Is there a complete gap above band 2 of a base-centred orthorhombic lattice with space group Cmcm?

An atom in the infinite continuum has H = −∇² + V with

V = −2 cos x cos y − 3 cos x sin y sin z.

The coordinates are the phases bᵢ·r of the conventional cell's reciprocal basis, so ∇² = ∂x² + 0.75∂y² + 1.25∂z², with energies in units of ħ²b₁²/2m. Reciprocal vectors G = (h, j, l) have integer entries with h + j even, and |G|² = h² + 0.75j² + 1.25l². Bound Δ = min E₃(k) − max E₂(k), over the whole Brillouin zone of the primitive cell.

Bounds are rounded outwards (lower ones down, upper ones up), and squared distances are rounded up. Percentages and bounds on Δ come from the printed numbers, unless marked “before rounding” or “by slope”.

Term by term V ≥ −(2×1 + 3×1) = −5, and subdividing the cell proves V ≥ v = −3.61. Treated as separate oscillators (uncertified), the wells give Δ ≈ 2.3.

well at (in units of π) | per primitive cell | V | curvatures κ | quanta √(2κ) | lowest level
(0, 0.31, 1/2) | 2 | −3.61 | 2.70, 3.12, 3.61 | 2.32, 2.50, 2.69 | 0.15

Symmetry and time reversal leave 1/8 of the zone, a polyhedron with corners Γ = (0, 0, 0), (0, 0, 1/2), (0, 1, 0), (7/8, 0, 0), (1/8, 1, 0), (0, 1, 1/2), (7/8, 0, 1/2) and (1/8, 1, 1/2), where |k|² ≤ 69/64. Plane waves up to a cutoff give upper bounds. On the rest H(k) ≥ d(G) = (|G| − |k|max)² − 3.61. If every d exceeds 1.2, subtracting Σ V|G⟩⟨G|V/(d − 1.2) over them (Schur) gives a lower matrix, whose levels below 1.2 are lower bounds at every k. Where a coarse search puts the edges, the two matrices give:

G² up to | waves | least d | E₂ at Γ | E₃ at (1/2, 1/2, 1/4)
5.25 | 29 | (√6.75 − 1.04)² − 3.61 ≈ −1.2 | ≤ −0.036, no lower bound | ≤ 0.716, no lower bound
9.75 | 73 | (√11 − 1.04)² − 3.61 ≈ 1.6 | [−0.265, −0.145] | [0.096, 0.624]
16 | 139 | (√17 − 1.04)² − 3.61 ≈ 5.9 | [−0.1523, −0.1509] | [0.6095, 0.6119]
24.75 | 269 | (√25.75 − 1.04)² − 3.61 ≈ 12.7 | [−0.151329, −0.151320] | [0.610822, 0.610845]

With 269 waves, the symmetry points and corners (not all listed) show that Δ ≤ 0.639 + 0.152 = 0.791:

k | levels for V = 0 | lower bands, roughly | E₂ | E₃
Γ | 0, 5/4 (×2) | −0.84 | [−0.152, −0.151] | [0.651, 0.652]
(0, 0, 1/2) | 5/16 (×2), 33/16 (×8) | −0.59 | [−0.588, −0.587] | [1.132, 1.133]
(1/2, 1/2, 0) | 7/16 (×2), 27/16 (×4) | −0.72 | [−0.227, −0.226] | [0.781, 0.782]
(0, 1, 0) | 3/4 (×2), 1 (×2) | −0.60 | [−0.251, −0.250] | [0.749, 0.750]
(1/2, 1/2, 1/2) | 3/4 (×4) | −0.50 | [−0.502, −0.501] | [0.688, 0.689]
(0, 1, 1/2) | 17/16 (×4) | −0.42 | [−0.420, −0.419] | [0.638, 0.639]

In between, use that H(k) − |k|² is affine in k. Cut the domain into six cells and freeze the two lowest states of each centre. Their top Ritz value is at least E₂ and convex in k, so the corners prove E₂ ≤ 0.468:

corners | top Ritz value there
Γ, (0, 0, 1/2), (0, 1, 1/2), (1/8, 1, 1/2) | 0.210, −0.362, −0.125, −0.115
Γ, (0, 0, 1/2), (7/8, 0, 1/2), (1/8, 1, 1/2) | 0.176, −0.449, −0.033, 0.044
Γ, (0, 1, 0), (0, 1, 1/2), (1/8, 1, 1/2) | 0.428, −0.021, −0.199, −0.190
Γ, (0, 1, 0), (1/8, 1, 0), (1/8, 1, 1/2) | 0.468, −0.131, −0.129, −0.060
Γ, (7/8, 0, 0), (1/8, 1, 0), (1/8, 1, 1/2) | 0.249, 0.351, 0.081, 0.096
Γ, (7/8, 0, 0), (7/8, 0, 1/2), (1/8, 1, 1/2) | 0.240, 0.181, −0.171, 0.218

For E₃, cut the domain afresh, and in each cell add to the lower matrix a large multiple of the projector on the centre's two lowest states. That has rank two, so the least eigenvalue μ is still at most E₃. For any point c, μ − |k − c|² is concave in k, so its least value at the corners bounds the whole cell. With rounded entries this gives E₃ ≥ −0.074:

corners | μ there | c | squared distance to c | least difference
Γ, (0, 0, 1/2), (0, 1, 1/2), (1/8, 1, 1/2) | 0.417, 0.975, 0.392, 0.393 | (0.06, 0.51, 0.26) | 0.284, 0.271, 0.256, 0.257 | 0.133
Γ, (0, 0, 1/2), (7/8, 0, 1/2), (1/8, 1, 1/2) | 0.420, 1.065, 0.567, 0.312 | (0.28, 0.45, 0.35) | 0.384, 0.259, 0.535, 0.280 | 0.032
Γ, (0, 1, 0), (0, 1, 1/2), (1/8, 1, 1/2) | 0.498, 0.680, 0.448, 0.451 | (0.05, 0.52, 0.26) | 0.290, 0.260, 0.248, 0.251 | 0.200
Γ, (0, 1, 0), (1/8, 1, 0), (1/8, 1, 1/2) | 0.593, 0.737, 0.695, 0.367 | (0.08, 0.6, 0.3) | 0.389, 0.239, 0.235, 0.173 | 0.194
Γ, (7/8, 0, 0), (1/8, 1, 0), (1/8, 1, 1/2) | 0.599, 0.378, 0.521, 0.293 | (0.48, 0.53, 0.26) | 0.526, 0.452, 0.377, 0.364 | −0.074
Γ, (7/8, 0, 0), (7/8, 0, 1/2), (1/8, 1, 1/2) | 0.514, 0.508, 0.515, 0.292 | (0.44, 0.56, 0.28) | 0.527, 0.523, 0.485, 0.305 | −0.015

Conversely, E₂ ≥ −0.151329 at Γ and E₃ ≤ 0.605812 at (1/2, 1/2, 19/64), found by the bisection below, so Δ ≤ 0.757141. The slack is the distance to that, as a share of its size. Now bisect the worst cell repeatedly, each half keeping its parent's bound if that is better. Here the corner values and distances aren't rounded. For comparison, the last column uses only that √(E + 3.61) has slope at most 1 in k, with at least as many cells.

cells | max E₂ ≤ | min E₃ ≥ | Δ ≥ | slack | time | Δ ≥, by slope
6 + 6 | 0.468 | −0.072 | −0.540 | 171% | 0.3 s | −5.146
8 + 8 | 0.351 | 0.034 | −0.317 | 142% | 0.5 s | −4.542
40 + 40 | 0.041 | 0.443 | 0.402 | 47% | 3.2 s | −2.187
200 + 200 | −0.135 | 0.587 | 0.722 | 4.6% | 16 s | −0.873
800 + 800 | −0.151258 | 0.605788 | 0.757046 | 0.013% | 65 s | −0.179

So 0.757046 ≤ Δ ≤ 0.757141, and the gap is complete. Before rounding, the cutoff's uncertainty in the two levels behind the upper bound makes up 32% of this interval. Discarding the cells whose bounds rule them out puts the maximum within 0.19 of Γ and the minimum within 0.061 of (1/2, 1/2, 19/64), up to symmetry, so the gap is indirect. The symmetry points and corners alone overestimate Δ by at least 0.638 + 0.151 − 0.7572 = 0.0318. The oscillator estimate is about 3.0 times the gap.

The same proof at other depths gives:

V scaled by | max E₂ | min E₃ | Δ
0.25 | [1.093, 1.120] | [0.808, 0.817] | [−0.312, −0.276]
0.5 | [0.752, 0.766] | [0.805, 0.812] | [0.039, 0.060]
0.75 | [0.327, 0.340] | [0.738, 0.753] | [0.398, 0.426]
1 | [−0.151329, −0.151258] | [0.605788, 0.605812] | [0.757046, 0.757141]

The gap opens between 0.25 and 0.5 times this depth.